He⁺ at 0.8 bohr from a hard wall, m = 1: finding a lower bound with a short, complete proof

An electron is kept in z > 0 by a hard wall, and is at distance b from a nucleus B of charge 2, fixed on the z axis at z = 0.8. Its distance from B's mirror image A is a. E is the lowest level with angular momentum 1 about the z axis. In atomic units
  H = −∇²/2 + V, with V = −2/b.
A large variational calculation gives a computed E, which guides the searches but is not used in the proofs. The task is to prove a lower bound without a basis set, and to find an upper bound.

Use the prolate spheroidal coordinates λ = 5(a + b)/8 and μ = 5(a − b)/8, and let p = λ² − μ², so that λ ≥ 1, 0 ≤ μ ≤ 1 and V = −5λ/(2p) − 5μ/(2p). The lowest state is unique and has no nodes beyond those that its symmetry forces, so it is χ times a function of λ and μ, where χ = x + iy. As ∇²χ = 0, ∇²(χf) = χΔf, where Δf = ∇²f + 2∇χ·∇f/χ. Then
  |∇λ|² = 25(λ² − 1)/(16p), |∇μ|² = 25(1 − μ²)/(16p), ∇λ·∇μ = 0, Δλ = 25λ/(4p), Δμ = −25μ/(4p).

The local energy of φ = χ exp(−S) is
  W = Hφ/φ = V + ΔS/2 − |∇S|²/2.
For any state ψ of this form, integration by parts gives ⟨ψ|H − W|ψ⟩ = ∫|∇ψ − ψ∇φ/φ|²/2 ≥ 0, so E ≥ inf W (Barta's inequality). Here S must be finite inside the region. It may have cusps, but no kink across a surface, which would add a delta function to W. To be checked by hand, the proof must be short, so allow at most 25 terms in the numerator of W minus a constant, as one fraction in λ and μ. Limits are for ε → 0⁺. Proved bounds are rounded outwards, the window comes from the printed bounds, and its percentage is rounded up.

A beam search adds simple terms to S one at a time, within that limit, with constants sized from the variational calculation. At each step it keeps up to three forms of S, judged by their gap to the computed E and the length of the numerator, and in all it tries about 100. The steps below retrace the start of the winning form, and show in hindsight that all but the last fall short of the final bound. Each new term is compared with others that are picked afterwards, from those that do clearly worse, or from the best few of those that are too long for the search.

Start with S = αλ + βμ + γ ln(λμ), for which
  W = −25γ(λ² − 1)/(32λ²p) − 25γ(1 − μ²)/(32μ²p) + 5(5α − 4)λ/(8p) − 5(5β + 4)μ/(8p) − 25(γ/λ + α)²(λ² − 1)/(32p) − 25(1 − μ²)(γ/μ + β)²/(32p).
A search over simple configurations finds a few that bound inf W from above.
  At λ = 6, μ = ε (at the wall, 4.8 from B), ε²W tends to C₁ = −25γ²/1152 − 25γ/1152, which must not be negative.
  At λ = 6, μ = 0.5 (4.4 from B), W is W₁ = −875α²/1144 − 875αγ/3432 − 75β²/4576 − 75βγ/1144 − 25γ²/288 + 75α/143 − 25β/572 − 25γ/288 − 5/11.
  At λ = 1, μ = 0.5 (between A and B, 0.40 from B), W is W₂ = −25β²/32 − 25βγ/8 − 25γ²/8 + 25α/6 − 25β/12 − 25γ/8 − 5.
So inf W ≤ 5W₁/6 + W₂/6 + 5C₁/6 = −4375α²/6864 − 4375αγ/20592 − 1975β²/13728 − 1975βγ/3432 − 4225γ²/6912 + 5825α/5148 − 1975β/5148 − 4225γ/6912 − 40/33, which is concave. Whatever the coefficients, that is at most −0.43.

Some candidates for a term δf, with all the coefficients optimized (computed):
  f | terms in the numerator | best δ | inf W
  ln(λ) | 9 | 0.54 | −0.322
  λ² | 11 | no gain (meaning under about 1% of what is left to gain)
  λμ² | 16 | no gain
  μ²/(0.2 + μ²) | 33 | −0.18 | −0.422
  ln(2 + μ) | 19 | −4.2 | −0.409
The winning form has f = ln(λ), for which Δf = 25(1/λ² + 3)/(16p), so that S = αλ + βμ + γ ln(λμ) + δ ln(λ).
The winning form has two more terms, ln(2 + μ) and 1/λ, which raise inf W to about −0.30998 (computed). But no short proof is found beyond this step, so stop here.
This step's optimum has α ≈ 0.610, β ≈ −0.446, γ ≈ −0.866 and δ ≈ 0.544. To leave room to round the coefficients, aim for E ≥ −0.324. The best bound proved along the way is E ≥ −0.316, with S = 3λ/5 − 9μ/10 − 49 ln(λμ)/50 + 16 ln(λ)/25 + 8 ln(2 + μ)/5, but its proof is not short enough to check by hand.

Round the coefficients to fractions one at a time, optimizing the rest again. Repeat with larger denominators, and keep the shortest proof found. With S = 61λ/100 − 11μ/25 − 87 ln(λμ)/100 + 11 ln(λ)/20,
  ∂S/∂λ = 61/100 − 8/(25λ)
  ∂S/∂μ = −87/(100μ) − 11/25
  ΔS = −(32/λ² − 87/μ² − 165 − 244λ − 176μ)/(64p)
Multiply W + 0.324 by D = 64000λ²μ²(λ² − μ²), which is positive, one part at a time:
  D(V + 0.324) = −160000λ³μ² − 160000λ²μ³ + 20736λ⁴μ² − 20736λ²μ⁴
  DΔS/2 = 43500λ² − 16000μ² + 82500λ²μ² + 122000λ³μ² + 88000λ²μ³
  D|∇S|²/2 = 5μ²(61λ − 32)²(λ² − 1) + 5λ²(1 − μ²)(87 + 44μ)²
    = 37845λ² − 5120μ² + 38280λ²μ + 19520λμ² − 41650λ²μ² − 19520λ³μ² − 38280λ²μ³ + 18605λ⁴μ² − 9680λ²μ⁴
  N = D(W + 0.324) = 5655λ² − 10880μ² − 38280λ²μ − 19520λμ² + 124150λ²μ² − 18480λ³μ² − 33720λ²μ³ + 2131λ⁴μ² − 11056λ²μ⁴
W is lowest near λ = 4.2, μ = 1, so try simple squares, including some that are small there, along with factors that can't be negative in any configuration, and choose among them by linear programming:
  N = 4500λ²(1 − 3μ)²(1 − μ) + 1520λμ²(4 − λ)²(λ − 1) + 1130λ²(1 − 3μ)²(1 − μ²) + 600μ²(4 − λ)²(λ² − 1) + 1255μ²(λ² − 1) + 875λ²μ²(1 − μ²) + (25 + 11λ²μ²)(λ² − μ²)
In the final forms, every term is a product of squares and of factors that are nonnegative in the allowed ranges, so W ≥ −0.324 everywhere, and E ≥ −0.324.

For an upper bound, try ψ = χP exp(−S), with S = αλ and P equal to (λμ) times a polynomial. With the parameters optimized (computed), a constant polynomial gives −0.3054.
For one more term in it, 10 candidates are tried. The best, and a few of those that do clearly worse, would give:
  λ³: −0.3070
  μ³: −0.3071
  μ²: −0.3072
  μ: −0.3071
  μ⁴: −0.3068
Keep μ².
The other nine are tried for the next term, and are listed in the same way:
  μ: −0.3072
  λμ: −0.3072
  λ³: −0.3088
  λμ²: −0.3072
  λ²μ²: −0.3074
Keep λ³.

Take S = 6λ/7 and P = λμ(398 + 104μ² + λ³). By the variational principle E ≤ ⟨WP² + |∇P|²/2⟩/⟨P²⟩, where ⟨X⟩ is the mean of X with weight |χ|² exp(−2S). Here
  W = V + ΔS/2 − |∇S|²/2 = 5(45 + 14λ − 196μ − 45λ²)/(392p)
  P² = 158404λ²μ² + 82784λ²μ⁴ + 796λ⁵μ² + 10816λ²μ⁶ + 208λ⁵μ⁴ + λ⁸μ²
  |∇P|²/2 = 25(158404λ² − 158404μ² + 248352λ²μ² − 82784μ⁴ + 796λ⁵ − 3184λ³μ² − 68224λ²μ⁴ − 10816μ⁶ + 3012λ⁵μ² − 832λ³μ⁴ + λ⁸ − 16λ⁶μ² − 86528λ²μ⁶ + 208λ⁵μ⁴ + 15λ⁸μ²)/(32p)
The volume element times |χ|² is proportional to (1 − μ²)(λ² − 1)(λ² − μ²), with μ from 0 to 1 and λ from 1 to ∞. Every integrand is then a polynomial times exp(−kλ), and the integrals Aₙ of λⁿ exp(−kλ) obey Aₙ = A₀ + nAₙ₋₁/k.
With the exact means, ⟨P²⟩ ≈ 749570 and ⟨WP² + |∇P|²/2⟩ ≈ −231380, which proves E ≤ −0.3086.

Together, −0.324 ≤ E ≤ −0.3086, a window of 0.0154. The continuum for this symmetry starts at 0, so the state is bound, and the window is at most 5.0% of its binding energy.